Exactly solvable pieces for the SU(3) Heisenberg model on a planar tiling (3⁶; 3².6; 3².6.3².6.3².6), J = (2/3, 1, 1/4)

SU(3) spins, each with three colours, sit on an infinite planar tiling with the polygons (3⁶; 3².6; 3².6.3².6.3².6) around its vertices. Its 2D cell has five sites (A, B, C1 to C3), and C1(1,0) is C1 shifted by (1,0) cells. Each cell's twelve bonds form three symmetry classes:
class 1, J₁ = 2/3: B–C1, B–C2, B–C3 (making three-arm stars)
class 2, J₂ = 1: A–C1, A–C1(1,0), A–C2(1,0), A–C2(0,1), A–C3, A–C3(0,1) (making a connected net)
class 3, J₃ = 1/4: A–B, A–B(1,0), A–B(0,1) (making a connected net)
H = Σ J Pᵢⱼ counts each bond once, and Pᵢⱼ swaps two sites' colours. Bound the ground-state energy per site, e.

Decimal bounds are rounded outwards (lower ones down, upper ones up). Gaps and percentages come from the printed numbers.

Let pₖ be the mean of ⟨P⟩ over class k. The classes have 3/5, 6/5 and 3/5 bonds per site, so e = (2/5)p₁ + (6/5)p₂ + (3/20)p₃. An operator inequality on a small piece, averaged over its symmetry copies, constrains p₁, p₂ and p₃ in any state. Minimizing e under such constraints gives a lower bound. A piece's sites are numbered as listed. The sum C of all swaps within a set equals Σ (column − row) over the boxes of its Young diagram, which has at most three rows, and subsets' diagrams combine by the Littlewood–Richardson rule. Diagrams are given by row lengths, in the order of the C terms.

Single bonds allow −1 ≤ p₁, p₂, p₃ ≤ 1, so e ≥ −7/4, with the optimum p = (−1, −1, −1).

Stars.
(a) On the four-arm star {B, A, C1, C2, C3}, P₁₂+P₁₃+P₁₄+P₁₅ = C(1…5) − C(2…5) has minimum −2, at [2,2,1] [2,2] (C = −2, 0) and [3,1,1] [3,1] (C = 0, 2), and next −1, at [4,1] [4] (C = 5, 6). Its bonds 1–3, 1–4, 1–5 (class 1) and 1–2 (class 3) give 3p₁ + p₃ ≥ −2, which the last optimum's −4 violates.
(b) On the six-arm star {A, C1, C3, C1(1,0), C2(1,0), C2(0,1), C3(0,1)}, P₁₂+P₁₃+P₁₄+P₁₅+P₁₆+P₁₇ = C(1…7) − C(2…7) has minimum −2, at [3,3,1] [3,3] (C = 1, 3), [4,2,1] [4,2] (C = 3, 5) and [5,1,1] [5,1] (C = 7, 9), and next −1. Its six bonds of class 2 give 6p₂ ≥ −2, which the last optimum's −6 violates.
(c) The six-arm star {B, A, C1, C2, C3, A(−1,0), A(0,−1)} has the levels of (b). Its bonds 1–3, 1–4, 1–5 (class 1) and 1–2, 1–6, 1–7 (class 3) give 3p₁ + 3p₃ ≥ −2, which the last optimum's −6 violates.
By (a), (b) and (c), e = (1/8)(3p₁ + p₃) + (1/5)(6p₂) + (1/120)(3p₁ + 3p₃) ≥ −1/4 − 2/5 − 1/60 = −2/3, now at p = (−2/3, −1/3, 0).

Simplices gain nothing, as p = (−2/3, −1/3, 0) still satisfies the one inequality kept for these pieces: p₁ + p₂ + p₃ ≥ −3, from equal weights on the triangle {A, B, C3}.

Complete multipartite pieces.
(d) On the square {A, B, C1, C3} (opposite corners first), P₁₃+P₁₄+P₂₃+P₂₄ = C(1…4) − C(3,4) − C(1,2) has minimum −2, at [2,1,1] [2] [1,1] (C = −2, 1, −1) and [2,2] [2] [2] (C = 0, 1, 1), up to swapping like groups of sites, and next 0, for example at [2,1,1] [1,1] [1,1] (C = −2, −1, −1). Its bonds 2–3, 2–4 (class 1) and 1–3, 1–4 (class 2) give 2p₁ + 2p₂ ≥ −2, which the last optimum's −2 just meets.
They gain nothing, as p = (−2/3, −1/3, 0) still satisfies both inequalities kept for these pieces. The other is 2p₂ + 2p₃ ≥ −2, from equal weights on the square {A, A(1,0), B(1,0), C1(1,0)} (opposite corners first).

Pieces with weighted inner bonds gain nothing, as p = (−2/3, −1/3, 0) still satisfies all 44 inequalities kept for these pieces, which aren't listed here.

Trial states give upper bounds.
A group of n sites, antisymmetrized in n colours, has P = −1 inside. Between groups of n and m sites with s colours in common, ⟨P⟩ = s/(nm).
Colour {A, C1, C3} with 1,2,3 and {B, C2} with 1,2, and repeat in every cell. Then p₁ = (−1 + 2 × 1/3)/3 = −1/9, p₂ = (2 × (−1) + 4 × 1/3)/6 = −1/9 and p₃ = 1/3, so e ≤ −23/180 < −0.1277.
Random colours have e = 7/12, and the trial state gains 32/45 on that.

Each row keeps the pieces above it, except in the last column. Gaps run from the exact fractions above to the −23/180 of the trial state, relative to that gain.
pieces added | inequalities kept for these pieces (the strongest for each left side) | e ≥ | gap | e ≥ from these and single bonds
single bonds | 6 | −1.7500 | 228% | −1.7500
stars | 15 | −0.6667 | 76% | −0.6667
simplices | 1 | −0.6667 | 76% | −1.7500
complete multipartite pieces | 2 | −0.6667 | 76% | −1.2000
pieces with weighted inner bonds | 44 | −0.6667 | 76% | −1.0286
The last column also rests on:
  −p₁ + 2p₂ − 2p₃ ≥ −3, from weights 1 (2–3, 2–4) and −1 (1–2, 1–3, 1–4) on the braced square {B, C1, A, A(−1,0)}
  p₁ + 2p₂ − 2p₃ ≥ −3, from weights 1 (1–2, 1–3, 1–4) and −1 (2–3, 2–4) on the braced square {C1, B, A, A(−1,0)}
  2p₁ + 6p₂ + p₃ ≥ −5, from weights 3 (2–3, 2–4) and 1 (1–2, 1–3, 1–4) on the braced square {B, A, C1, C3}
  for complete multipartite pieces, e = (13/20)p₂ + (1/5)(2p₁ + 2p₂) + (3/40)(2p₂ + 2p₃) ≥ −13/20 − 2/5 − 3/20 = −6/5
  for pieces with weighted inner bonds, e = (1/280)(−p₁ + 2p₂ − 2p₃) + (1/56)(p₁ + 2p₂ − 2p₃) + (27/140)(2p₁ + 6p₂ + p₃) ≥ −3/280 − 3/56 − 27/28 = −36/35
Of the inequalities kept in all rows together, 53 aren't printed above, as no bound in the table needs them.

So −0.6667 ≤ e ≤ −0.1277. The trial state leaves slack 2 in (a), 4/3 in (b) and 8/3 in (c). Multiplied by 1/8, 1/5 and 1/120, that is 46.4%, 49.5% and 4.1% of the gap of 97/180. With e ≤ −23/180, single bonds and the lettered inequalities force −0.334 ≤ p₂ ≤ 0.116.

Varying J₃ alone also uses:
  p₂ + 3p₃ ≥ −2, from equal weights on the four-arm star {A, B, C1, B(1,0), B(0,1)}
  6p₂ + 3p₃ ≥ −2, from equal weights on the nine-arm star {A, B, C1, C3, B(1,0), B(0,1), C1(1,0), C2(1,0), C2(0,1), C3(0,1)}
The bound is then a broken line:
J₃ | optimal p | e ≥
0 to 5/3 | (−2/3, −1/3, 0) | −2/3
5/3 to 2 | (0, 0, −2/3) | −(2/5)J₃